A renormalized lower bound for the spin-1 Heisenberg chain with single-ion anisotropy and rhombic anisotropy

Each site n ∈ ℤ has a spin Sₙ of length 1 (ħ = 1), and

H = Σₙ [Sₙ·Sₙ₊₁ − 0.25 [(Sᶻₙ)² + (Sˣₙ)² − (Sʸₙ)²]].

Bound the ground-state energy per site, e, by consistent marginals that a matrix-product tensor compresses.

Bounds are rounded outwards (lower ones down, upper ones up). Gaps come from the printed numbers.

Turning every second spin by π about y makes the summand −SˣₙSˣₙ₊₁ + SʸₙSʸₙ₊₁ − SᶻₙSᶻₙ₊₁ − 0.25 [(Sᶻₙ)² + (Sˣₙ)²] + 0.25 (Sʸₙ)², and all below is in that frame. Take the matrix-product state with A(+) = [[8, −2], [−2, 1]], A(0) = [[3, 4], [4, −2]] and A(−) = [[1, 2], [2, 4]]. On the entries 11, 12, 22 of a symmetric M, its transfer map M → ΣAMAᵀ is [[74, −4, 24], [−2, 30, −2], [24, −4, 21]], with leading eigenvalue 83.50. Contracting with the fixed point [[0.721, −0.037], [−0.037, 0.279]] (shown rounded) on both sides gives ⟨SˣₙSˣₙ₊₁⟩ = 0.4020, ⟨SʸₙSʸₙ₊₁⟩ = −0.2861, ⟨SᶻₙSᶻₙ₊₁⟩ = 0.6462, ⟨(Sᶻₙ)²⟩ = 0.7906, ⟨(Sˣₙ)²⟩ = 0.6499 and ⟨(Sʸₙ)²⟩ = 0.5595, so e ≤ −1.554. Bond dimension χ = 48 gives e ≤ −1.599. The best product state found has −1.266, which puts the correlation energy at about 0.333. Gaps to −1.599, in brackets below, are fractions of that.

Minimizing the energy over density matrices of a window whose left and right marginals agree gives e ≥ −2.187 on 2 sites (177%), −1.716 on 3 (35%), −1.697 on 4 (29%) and −1.645 on 5 (14%), the last in 1 s.

Beyond four sites, keep only ω = (1⊗W⊗1)ρ(1⊗W⊗1)ᵀ, of side 9χ², where W sends the inner spins to the product of their matrices: ++ → [[68, −18], [−18, 5]], +0 → [[16, 36], [−2, −10]], +− → [[4, 8], [0, 0]], 0+ → [[16, −2], [36, −10]], 00 → [[25, 4], [4, 20]], 0− → [[11, 22], [0, 0]], −+ → [[4, 0], [8, 0]], −0 → [[11, 0], [22, 0]], −− → [[5, 10], [10, 20]], and so on. If R and L multiply in one more spin's matrix on the right and on the left, the next length's ω′ ⪰ 0 has tr_right ω′ = (1⊗R)ω(1⊗R)ᵀ and tr_left ω′ = (L⊗1)ω(L⊗1)ᵀ. The state is also averaged over the rotation by π about z and the rotation by π about x, which the four-site ρ must respect. The true state meets all these conditions whatever the tensor, so each entry below is a lower bound on e. A column ends when it stalls, closes the gap or grows costly.

sites | side of ρ | the tensor above | a χ = 3 tensor with energy −1.581
6 | 729 | −1.638 (12%), 0.2 s | −1.637 (11%), 1 s
8 | 6561 | −1.628 (8.7%), 0.2 s | −1.620 (6.3%), 4 s
12 | 3¹² | −1.625 (7.8%), 0.4 s | −1.612 (3.9%), 7 s
16 | 3¹⁶ | −1.625 (7.8%), 0.7 s | −1.611 (3.6%), 12 s
24 | 3²⁴ | not run | −1.611 (3.6%), 22 s

Compression leaves a gap of 0.012 at best in this table, 3.8 times smaller than the 0.046 of five full sites. A random χ = 2 tensor gives −1.654 (17%) on 12 sites. Altogether −1.611 ≤ e ≤ −1.599. The lower bound comes from the table's entry for 24 sites and χ = 3, and the upper from the state with χ = 48, by separate certificates that are not printed.

uncertified mean, in the turned frame | optimum on 24 sites, χ = 3 | a trial state of large χ
SˣₙSˣₙ₊₁ | 0.5375 | 0.5303
SʸₙSʸₙ₊₁ | −0.3174 | −0.3115
SᶻₙSᶻₙ₊₁ | 0.5281 | 0.5303
(Sᶻₙ)² | 0.7242 | 0.7272
(Sˣₙ)² | 0.7298 | 0.7272
(Sʸₙ)² | 0.5459 | 0.5456